Ground-state bootstrap of a soft mode with two components

On the whole of ℝ², with ħ = 1, H = ½(p_x² + p_y²) + V and
  V = −3(x² + y²) + 0.25(x² + y²)² − 0.5x²y² + 0.25(x² + y²)³ − 3(x + y).
Bound the ground energy E₀ on both sides.

Bounds, including derived ones, are rounded outwards (lower ones down, upper ones up). Widths, growth factors and percentages come from the printed numbers, and keep two significant digits.

Expanded, V = 0.25x⁶ + 0.75x⁴y² + 0.75x²y⁴ + 0.25y⁶ + 0.25x⁴ + 0.25y⁴ − 3x² − 3y² − 3x − 3y. The ground state is invariant under (x, y) → (y, x). The partial derivatives of V are
  V_x = 1.5x⁵ + 3x³y² + 1.5xy⁴ + x³ − 6x − 3
  V_y = 1.5x⁴y + 3x²y³ + 1.5y⁵ + y³ − 6y − 3
Stationarity, ⟨[H, O]⟩ = 0, gives
  O = xp_x: ⟨p_x²⟩ = 1.5⟨x⁶⟩ + 3⟨x⁴y²⟩ + 1.5⟨x²y⁴⟩ + ⟨x⁴⟩ − 6⟨x²⟩ − 3⟨x⟩
  O = p_x: 1.5⟨x⁵⟩ + 3⟨x³y²⟩ + 1.5⟨xy⁴⟩ + ⟨x³⟩ − 6⟨x⟩ − 3 = 0
So E₀ = ⟨ε⟩, with ε = x⁶ + 3x⁴y² + 3x²y⁴ + y⁶ + 0.75x⁴ + 0.75y⁴ − 6x² − 6y² − 4.5x − 4.5y.

Every state has ⟨O†O⟩ ≥ 0, and the ground state also has ⟨O†[H, O]⟩ ≥ 0, as O cannot lower its energy. For O = ∂_x + W, with a polynomial W, these are ⟨P⟩ ≥ 0 and ⟨N⟩ ≥ 0, where
  P = xV_x + W² − W_x, N = ½V_xx − 2WV_x + 0.5|∇W|², and likewise in the other variables.

From below:
  O = ∂_x − 2.27 + 0.161x + 0.384y + 0.673x² + 0.205xy − 0.023y² + 0.519x³ − 0.039x²y + 0.548xy² − 0.009y³: P₁ = 1.769361x⁶ − 0.040482x⁵y + 3.570345x⁴y² − 0.052086x³y³ + 1.801006x²y⁴ − 0.009864xy⁵ + 0.000081y⁶ + 0.698574x⁵ + 0.160296x⁴y + 0.697744x³y² + 0.21436x²y³ − 0.028898xy⁴ + 0.000414y⁵ + 1.620047x⁴ + 0.661964x³y + 0.157571x²y² + 0.408536xy³ − 0.006383y⁴ − 2.139554x³ + 0.759934x²y − 2.337886xy² + 0.023196y³ − 10.586499x² − 0.729052xy − 0.296124y² − 5.07694x − 1.94836y + 4.9919
  O = ∂_y − 2.27 + 0.384x + 0.161y − 0.023x² + 0.205xy + 0.673y² − 0.009x³ + 0.548x²y − 0.039xy² + 0.519y³: P₂ = 0.000081x⁶ − 0.009864x⁵y + 1.801006x⁴y² − 0.052086x³y³ + 3.570345x²y⁴ − 0.040482xy⁵ + 1.769361y⁶ + 0.000414x⁵ − 0.028898x⁴y + 0.21436x³y² + 0.697744x²y³ + 0.160296xy⁴ + 0.698574y⁵ − 0.006383x⁴ + 0.408536x³y + 0.157571x²y² + 0.661964xy³ + 1.620047y⁴ + 0.023196x³ − 2.337886x²y + 0.759934xy² − 2.139554y³ − 0.296124x² − 0.729052xy − 10.586499y² − 1.94836x − 5.07694y + 4.9919
  ε − 0.5P₁ − 0.5P₂ = 0.115279x⁶ + 0.025173x⁵y + 0.3143245x⁴y² + 0.052086x³y³ + 0.3143245x²y⁴ + 0.025173xy⁵ + 0.115279y⁶ − 0.349494x⁵ − 0.065699x⁴y − 0.456052x³y² − 0.456052x²y³ − 0.065699xy⁴ − 0.349494y⁵ − 0.056832x⁴ − 0.53525x³y − 0.157571x²y² − 0.53525xy³ − 0.056832y⁴ + 1.058179x³ + 0.788976x²y + 0.788976xy² + 1.058179y³ − 0.5586885x² + 0.729052xy − 0.5586885y² − 0.98735x − 0.98735y − 4.9919
This is −5.802 plus a sum of squares, whose exact Gram matrix has size 10.
Hence E₀ ≥ −5.802.

From above:
  O = ∂_x + 2x − 0.1y + 0.8xy − 0.8y² − 0.5x²y + 0.5y³: N₃ = 1.5x⁷y + 1.5x⁵y³ − 1.5x³y⁵ − 1.5xy⁷ − 2.4x⁶y + 2.4x⁵y² − 4.8x⁴y³ + 4.8x³y⁴ − 2.4x²y⁵ + 2.4xy⁶ − 6x⁶ + 1.3x⁵y − 12x⁴y² − 0.4x³y³ − 6x²y⁴ + 0.3xy⁵ − 1.6x⁴y + 1.6x³y² − 0.125x⁴ − 5.8x³y + 4.25x²y² + 6xy³ + 1.875y⁴ − 0.4x³ + 7.4x²y − 9.2xy² + 0.6y³ + 25.87x² + 0.32xy − 3.35y² + 11.92x + 1.16y − 0.995
  O = ∂_y − 0.1x + 2y − 0.8x² + 0.8xy + 0.5x³ − 0.5xy²: N₄ = −1.5x⁷y − 1.5x⁵y³ + 1.5x³y⁵ + 1.5xy⁷ + 2.4x⁶y − 2.4x⁵y² + 4.8x⁴y³ − 4.8x³y⁴ + 2.4x²y⁵ − 2.4xy⁶ + 0.3x⁵y − 6x⁴y² − 0.4x³y³ − 12x²y⁴ + 1.3xy⁵ − 6y⁶ + 1.6x²y³ − 1.6xy⁴ + 1.875x⁴ + 6x³y + 4.25x²y² − 5.8xy³ − 0.125y⁴ + 0.6x³ − 9.2x²y + 7.4xy² − 0.4y³ − 3.35x² + 0.32xy + 25.87y² + 1.16x + 11.92y − 0.995
  −ε − 0.4N₃ − 0.4N₄ − 0.9V_x − 0.9V_y = 1.4x⁶ − 0.64x⁵y + 4.2x⁴y² + 0.32x³y³ + 4.2x²y⁴ − 0.64xy⁵ + 1.4y⁶ − 1.35x⁵ − 0.71x⁴y − 3.34x³y² − 3.34x²y³ − 0.71xy⁴ − 1.35y⁵ − 1.45x⁴ − 0.08x³y − 3.4x²y² − 0.08xy³ − 1.45y⁴ − 0.98x³ + 0.72x²y + 0.72xy² − 0.98y³ − 3.008x² − 0.256xy − 3.008y² + 4.668x + 4.668y + 6.196
This is −3 plus a sum of squares, whose exact Gram matrix has size 10.
Hence E₀ ≤ 3.

Give weight 1 to x and y and weight 3 to each momentum. Both conditions, for all O up to a total weight, and stationarity, for products of two such O, form a semidefinite program in the moments. Its least and greatest ⟨H⟩ bound E₀, and its duals are checked exactly. The width between the bounds is relative to the zero-point energy, E₀ − min V ≈ 3.86.

constraints | free moments | lower | upper | width | seconds
⟨V⟩ with position moments only | 15 | −9.6339 | none | — | 0.02
weight 3, without ⟨O†[H, O]⟩ ≥ 0 | 14 | −5.794 | none | — | 0.03
weight 3 (12 operators) | 19 | −5.794 | −2.45 | 0.87 | 0.06
weight 4 (21 operators) | 34 | −5.76979 | −5.758 | 0.0031 | 0.1
weight 5 (33 operators) | 52 | −5.769115 | −5.76877 | 8.9×10⁻⁵ | 0.3
weight 6 (51 operators) | 70 | −5.76909957 | −5.7690968 | 7.2×10⁻⁷ | 1
weight 7 (75 operators) | 97 | −5.76909939 | −5.76909938 | 2.6×10⁻⁹ | 3

Trial states give E₀ ≤ −5.48 (Hartree product) and E₀ ≤ −5.76909938 (44 oscillator states a variable). The bootstrap's upper bound passes the first at weight 4.

With constraints left out at weight 4, each bound's distance from the opposite end of the best interval, [−5.76909939, −5.76909938], grows by the factor in brackets:

restriction | lower | upper
momenta appear in no product | −5.7729 (×5.5) | −3.73 (×180)
no O above weight 3 mixes variables | −5.781 (×17) | −5.17 (×54)
⟨O†O⟩ only without momenta | −8.16 (×3500) | −3.35 (×220)
⟨O†[H, O]⟩ ≥ 0 only to weight 3, stationarity kept | −5.77000 (×1.3) | −5.754 (×1.4)
⟨O†O⟩ only to weight 3 | −5.794 (×36) | −4.98 (×71)

The same constraints bound other means. The further columns are uncertified.

mean of | certified at weight 4 | a loose optimum at weight 3, without ⟨O†[H, O]⟩ ≥ 0 | Hartree product state
x | [0.8970, 0.8993] | 0.90 | 0.89
x² | [0.98341, 0.98440] | 0.98 | 0.94
xy | [0.7442, 0.7459] | 0.74 | 0.79
x⁴ | [1.4949, 1.4985] | 1.50 | 1.31
p_x² | [1.8076, 1.8111] | 1.78 | 1.88

The variance of x is at least 0.174, so the dipole sum rule makes its polarizability at least 4 × 0.174² ≥ 0.121. A Gaussian with variances 0.12 and 0.12, centred at (0.9, 0.9), gives E₀ ≤ −5.334, above the best upper bound by 11% of the zero-point energy. The harmonic approximation min V + ½Σω, with min V ≈ −9.634 and ω ≈ 2.25, 5.99, gives −5.514, which is provably too high.